A wire network of five cells at flux 3/10 per square

· 1 2 ·
3 1 4 4
· 1 5 ·

Equal digits mark the unit squares of one cell, and thin wires follow the cells' outlines. With f = 3/10 flux quanta per square, bound the lowest eigenvalue λ of (−i d/ds − a)², where a is the vector potential along a wire and junctions are Kirchhoff. In a superconductor, λ sets the Little–Parks shift of Tc.

Bounds are rounded outwards (lower ones down, upper ones up). Percentages come from the printed bounds.

From the picture's lower left corner, the junctions are at A(2, 3), B(1, 2), C(2, 2), D(3, 2), E(1, 1), F(2, 1), G(3, 1), H(2, 0). A ring of length P whose flux is δ from an integer costs at least (2πδ/P)². Share out each wire's kinetic energy among rings:

cells enclosed | wires | P | flux | level | share | share×level ≥
2 | AC AD CD | 4 | 3/10 | 9π²/400 | 1/6 | 0.0370
3 | BE BE′ | 4 | 3/10 | 9π²/400 | 1/6 | 0.0370
4 | CD CF DG FG | 6 | 3/5 | 4π²/225 | 1/6 | 0.0292
5 | FG FH GH | 4 | 3/10 | 9π²/400 | 1/6 | 0.0370
1, 4 | AB AC BE CD DG EH FG FH | 12 | 3/2 | π²/144 | 1/3 | 0.0228
1, 2, 3 | AB AD BE′ CD CF EH FH | 12 | 3/2 | π²/144 | 1/6 | 0.0114
1, 2, 5 | AB AD BE CD CF EH FG GH | 12 | 3/2 | π²/144 | 1/6 | 0.0114
1, 3, 5 | AB AC BE′ CF EH FG GH | 12 | 3/2 | π²/144 | 1/6 | 0.0114
2, 4, 5 | AC AD CF DG FH GH | 10 | 6/5 | π²/625 | 1/3 | 0.0052
1, 2, 3, 4, 5 | AB AD BE′ DG EH GH | 14 | 12/5 | 4π²/1225 | 1/6 | 0.0053

No wire's shares may exceed 1 in all, and each wire collects share×level from every ring through it. The phase θ is for later.

wire | cells beside it | ℓ | θ = 2πf∫x dy | share used | cost per probability
AB | 1 | 2 | −3π/5 | 1 | 0.0228 + 0.0114 + 0.0114 + 0.0114 + 0.0053 = 0.0623
AC | 1, 2 | 1 | −6π/5 | 1 | 0.0370 + 0.0228 + 0.0114 + 0.0052 = 0.0764
AD | 2 | 2 | −9π/5 | 1 | 0.0370 + 0.0114 + 0.0114 + 0.0052 + 0.0053 = 0.0703
BE | 1, 3 | 1 | −3π/5 | 2/3 | 0.0370 + 0.0228 + 0.0114 = 0.0712
BE′ | 3 | 3 | 0 | 2/3 | 0.0370 + 0.0114 + 0.0114 + 0.0053 = 0.0651
CD | 2, 4 | 1 | 0 | 1 | 0.0370 + 0.0292 + 0.0228 + 0.0114 + 0.0114 = 0.1118
CF | 1, 4 | 1 | −6π/5 | 1 | 0.0292 + 0.0114 + 0.0114 + 0.0114 + 0.0052 = 0.0686
DG | 4 | 3 | −12π/5 | 1 | 0.0292 + 0.0228 + 0.0052 + 0.0053 = 0.0625
EH | 1 | 2 | −3π/5 | 1 | 0.0228 + 0.0114 + 0.0114 + 0.0114 + 0.0053 = 0.0623
FG | 4, 5 | 1 | 0 | 1 | 0.0292 + 0.0370 + 0.0228 + 0.0114 + 0.0114 = 0.1118
FH | 1, 5 | 1 | −6π/5 | 1 | 0.0370 + 0.0228 + 0.0114 + 0.0052 = 0.0764
GH | 5 | 2 | −9π/5 | 1 | 0.0370 + 0.0114 + 0.0114 + 0.0052 + 0.0053 = 0.0703

The cheapest wire bounds the whole, so λ ≥ 0.0623, set by AB and EH. From above, London's trial state has constant modulus. If its phase winds (1, 0, 0, 1, 0) times around the cells, its loop currents 2πj obey Kirchhoff's equations, with lengths as resistances and winding − flux as the source:

8j₁ − j₂ − j₃ − j₄ − j₅ = 1 − 9/10
−j₁ + 4j₂ − j₄ = −3/10
−j₁ + 4j₃ = −3/10
−j₁ − j₂ + 6j₄ − j₅ = 1 − 3/5
−j₁ − j₄ + 4j₅ = −3/10

Thus j ≈ (−0.00831, −0.06628, −0.07708, 0.04319, −0.06628), and Σj×(right side) ≈ 0.07934. Times 4π², over the total length 20, this gives λ ≤ 0.1567. The windings (1, 0, 1, 1, 0) give the next-lowest value, 0.3639.

Solving on each wire gives an exact count. The levels below k² number Σ⌊kℓ/π⌋ plus the negative pivots of the Hermitian matrix with diagonal Σ cot kℓ and off-diagonals −Σexp(iθ)/sin kℓ.

Here every kℓ is below π, so only the pivots count.

k | pivots, A to H | count
0.3863 | 4.51, 3.47, 5.61, 2.27, 1.91, 5.37, 2.30, 0.00044 | 0
0.3864 | 4.51, 3.46, 5.61, 2.27, 1.91, 5.36, 2.30, −0.0032 | 1

The count gives 0.149227 ≤ λ ≤ 0.149305. The rings reach 42% of that upper bound, and London's exceeds it by 5.0%.

The three methods at this and other fields:

flux f | rings' bound, best shares | λ | London's bound | windings
1/12 | 0.0362 | 0.0640 to 0.0641 | 0.0653 | (0, 0, 0, 0, 0)
1/6 | 0.0583 | 0.109 to 0.110 | 0.124 | (1, 0, 0, 0, 0)
1/4 | 0.0612 | 0.136 to 0.137 | 0.151 | (1, 0, 0, 1, 0)
3/10 | 0.0652 | 0.149227 to 0.149305 | 0.157 | (1, 0, 0, 1, 0)
1/3 | 0.0403 | 0.175 to 0.176 | 0.187 | (1, 0, 0, 1, 0)
5/12 | 0.0469 | 0.248 to 0.249 | 0.311 | (2, 0, 0, 1, 0)
1/2 | 0.108 | 0.280 to 0.281 | 0.394 | (2, 0, 0, 1, 0)